Hydrogen in a lens-shaped cavity

Hard paraboloids keep an electron to r + z < 2 and r − z < 4, with H = −½∇² − 1/r, in atomic units. Enclose E, the lowest level with L_z = 1, in the 3D continuum.

Bounds are rounded outwards (lower ones down, upper ones up), as are the least and greatest ratios before they are added. Gaps come from the printed numbers.

The cavity runs from z = −2 to 1, so the free atom gives E ≥ −0.125. The ball of radius 1 about the nucleus fits inside, so a local-energy bound in it gives E ≤ 8.224. The ball of radius 3 contains the cavity, so a local-energy bound in it gives E ≥ 0.4812.

With ξ = r + z, η = r − z and ψ = (x + iy) f(ξ)g(η), r(H − ε)ψ/ψ = α(ξ) + β(η) − 1, where
  αf = −ξf″ − 2f′ − ½εξf,
  βg = −ηg″ − 2g′ − ½εηg.
For positive f and g that vanish at the wall, min α + min β ≥ 1 proves E ≥ ε, and max α + max β ≤ 1 proves E ≤ ε, since (H − ε)ψ/ψ then has one sign (Barta). Put ξ = 2t in f and η = 4t in g, with derivatives in t from now on. When a quotient's numerator and denominator are expanded in t^j(1 − t)^(n − j), it is a weighted mean of the ratios of their coefficients.

At ε = 1.54:
  αf = −½t f″ − f′ − 1.54t f, and a finite α needs f″(1) = −2f′(1),
  f = (1 − t)(11 − 3t − 3t² + t³) = 11 − 14t + 4t³ − t⁴,
  α = (14 − 2.94t − 5.38t² + 4.62t³ − 1.54t⁴)/(11 − 3t − 3t² + t³),
  with ratios 14/11 ≈ 1.2727, 53.06/41 ≈ 1.2941, 69.8/54 ≈ 1.2926, 41.04/30 ≈ 1.3680, 8.76/6 ≈ 1.4600.
  βg = −0.25t g″ − 0.5g′ − 3.08t g, and a finite β needs g″(1) = −2g′(1),
  g = (1 − t)(8 + 12t − 4t² − 8t³ − t⁴ + 4t⁵ − t⁶) = 8 + 4t − 16t² − 4t³ + 7t⁴ + 5t⁵ − 5t⁶ + t⁷,
  β = (−2 − 2.64t − 2.96t² + 11.32t³ − 13.86t⁴ + 17.08t⁵ − 12.32t⁶ + 3.08t⁷)/(8 + 12t − 4t² − 8t³ − t⁴ + 4t⁵ − t⁶),
  with ratios −2/8 ≈ −0.2500, −16.64/68 ≈ −0.2447, −60.8/236 ≈ −0.2576, −113.08/432 ≈ −0.2618, −120.98/447 ≈ −0.2706, −67.78/261 ≈ −0.2597, −19.1/80 ≈ −0.2388, −2.3/10 ≈ −0.2300.
Since 1.272 − 0.271 > 1, E ≥ 1.54.

At ε = 1.62:
  αf = −½t f″ − f′ − 1.62t f,
  f = (1 − t)(17 − 5t − 5t² + 2t³) = 17 − 22t + 7t³ − 2t⁴,
  α = (22 − 5.54t − 11.9t² + 8.1t³ − 3.24t⁴)/(17 − 5t − 5t² + 2t³),
  with ratios 22/17 ≈ 1.2941, 82.46/63 ≈ 1.3089, 103.48/82 ≈ 1.2620, 55.68/45 ≈ 1.2373, 9.42/9 ≈ 1.0467.
  βg = −0.25t g″ − 0.5g′ − 3.24t g,
  g = (1 − t)(6 + 10t − 2t² − 8t³ − t⁴ + 4t⁵ − t⁶) = 6 + 4t − 12t² − 6t³ + 7t⁴ + 5t⁵ − 5t⁶ + t⁷,
  β = (−2 − 3.44t + 1.6t² + 5.48t³ − 12.58t⁴ + 17.24t⁵ − 12.96t⁶ + 3.24t⁷)/(6 + 10t − 2t² − 8t³ − t⁴ + 4t⁵ − t⁶),
  with ratios −2/6 ≈ −0.3333, −17.44/52 ≈ −0.3354, −61.04/184 ≈ −0.3317, −108.12/342 ≈ −0.3161, −113.46/357 ≈ −0.3178, −65.22/209 ≈ −0.3121, −20.94/64 ≈ −0.3272, −3.42/8 ≈ −0.4275.
Since 1.309 − 0.312 < 1, E ≤ 1.62.

Polynomials fitted to flatten α and β do better, and are checked exactly. Numerical solutions guide the fits and each ε. The ranges are taken at ε ≈ E, and gaps are relative to the rise 1.70 above the free level. Degree 2 gave no enclosure.
degree | range of α | range of β | lower | upper | relative gap | seconds
3 | 0.30 | 0.43 | 1.40 | 2.02 | 0.36 | 0.1
4 | 0.0050 | 0.24 | 1.47 | 1.70 | 0.14 | 0.2
6 | 6.3e-5 | 0.0068 | 1.5753 | 1.5812 | 0.0035 | 0.1
8 | 3.3e-7 | 9.7e-5 | 1.578262 | 1.578344 | 4.8e-5 | 0.1
11 | 7.4e-11 | 2.4e-8 | 1.578302738 | 1.578302759 | 1.2e-8 | 0.2
α and β approach the separation constants 1.290 and −0.290 (uncertified).

Varying the limit on r + z:
limit on r + z | lower | upper
1.4 | 2.41011 | 2.41012
1.8 | 1.79778 | 1.79779
2 | 1.57830 | 1.57831
2.8 | 1.00867 | 1.00868